The ground state's angular momentum in a quantum ring in a non-uniform field

The Hamiltonian H = (−i∇ − A)² − 6r² acts on the continuum ring 1/3 < r < 1, with ∂ψ/∂r = 0 at r = 1/3 and ψ = 0 at r = 1. The field is B = −2 + 4r², in the hole too, so A_φ = −r + r³. Which angular factor e^(imφ) has the lowest level E, and what is E?

Bounds are rounded outwards (lower ones down, upper ones up). Gaps come from the printed numbers.

The enclosed flux is Φ = −r² + r⁴ quanta, and sector m has the potential (m − Φ)²/r² − 6r². Since −0.25 ≤ Φ ≤ 0, any m < −1 or m > 0 has a higher potential everywhere than the nearer of those two, and can't be lowest. Put r = 1/3 + (2/3)x and call the radial function f(x). For f > 0 obeying the boundary conditions, a sector's lowest level lies within the range of Hf/f (Barta). When its numerator and denominator are expanded in x^j(1 − x)^(n − j), with n the larger degree, Hf/f is a weighted mean of the ratios of their coefficients. Numerical solutions suggest separating the sectors at 7.9.

m = 0: Hf = [−(6561 + 13122x)f″ − 13122f′ − (1688 + 10384x + 21984x² + 17600x³ + 3520x⁴ − 384x⁵ − 1792x⁶ − 512x⁷)f]/(2916 + 5832x), with f′(0) = 0.
  f = (1 − x)(7 + 7x − 5x²), f′ = −24x + 15x²,
  Hf/f = (72824 + 252993x − 109068x² − 112584x³ − 18960x⁴ + 33024x⁵ + 16416x⁶ + 7104x⁷ − 2688x⁸ − 1280x⁹)/(10206 + 30618x + 13122x² − 14580x³).
The ratios are 72824/10206 ≈ 7.14, 908409/122472 ≈ 7.42, 4536540/625482 ≈ 7.25, 12324960/1791882 ≈ 6.88, 20358540/3188646 ≈ 6.38, 21317418/3669786 ≈ 5.81, 14174676/2739582 ≈ 5.17, 5791176/1281582 ≈ 4.52, 1338444/341172 ≈ 3.92, 137781/39366 ≈ 3.50, all below 7.9.

m = −1: Hf = [−(6561 + 26244x + 26244x²)f″ − (13122 + 26244x)f′ + (19372 − 31904x − 50528x² − 40832x³ − 28352x⁴ − 6656x⁵ + 2560x⁶ + 4096x⁷ + 1024x⁸)f]/(2916 + 11664x + 11664x²).
  f = (1 − x)(2 + 2x − x³), f′ = −4x − 3x² + 4x³,
  Hf/f = (32494 + 99005x + 193130x² + 108906x³ − 53232x⁴ − 9744x⁵ + 16320x⁶ + 20832x⁷ + 8448x⁸ − 256x⁹ − 2048x¹⁰ − 512x¹¹)/(2916 + 14580x + 23328x² + 10206x³ − 5832x⁴ − 5832x⁵).
The ratios are 32494/2916 ≈ 11.14, 456439/46656 ≈ 9.78, 2970350/329508 ≈ 9.01, 11663811/1357398 ≈ 8.59, 30374316/3627504 ≈ 8.37, 54693198/6607656 ≈ 8.28, 69234588/8374752 ≈ 8.27, 61565022/7386228 ≈ 8.34, 37760742/4441068 ≈ 8.50, 15293691/1732104 ≈ 8.83, 3713526/393660 ≈ 9.43, 413343/39366 ≈ 10.50, all above 7.9.

So the ground state has m = 0. Polynomials fitted to flatten Hf/f about the numerical energies, checked exactly, for it and for m = −1, which lies about 2.46 higher:
degree | E ≥ | E ≤ | m = −1 level ≥ | ≤ | E's gap/splitting | seconds
3 | 3.5 | 7.3 | 4.5 | 14.4 | 1.5 | 0.01
4 | 5.72 | 6.62 | 8.3 | 11.3 | 0.37 | 0.01
6 | 6.402 | 6.443 | 8.72 | 9.07 | 0.017 | 0.02
8 | 6.4192 | 6.4288 | 8.865 | 8.904 | 0.0039 | 0.03
11 | 6.42406 | 6.42431 | 8.8829 | 8.8844 | 1.0e-4 | 0.03
15 | 6.4241895 | 6.4241912 | 8.883645 | 8.883659 | 6.9e-7 | 0.05

The candidate sectors' lowest levels are about 8.884 (m = −1) and 6.424 (m = 0).

The lowest sector as B is scaled:
factor | m | lower | upper
0.3 | 0 | 6.3112 | 6.3113
0.55 | 0 | 6.3376 | 6.3377
0.85 | 0 | 6.3897 | 6.3898
1 | 0 | 6.4241 | 6.4242
1.1 | 0 | 6.4502 | 6.4503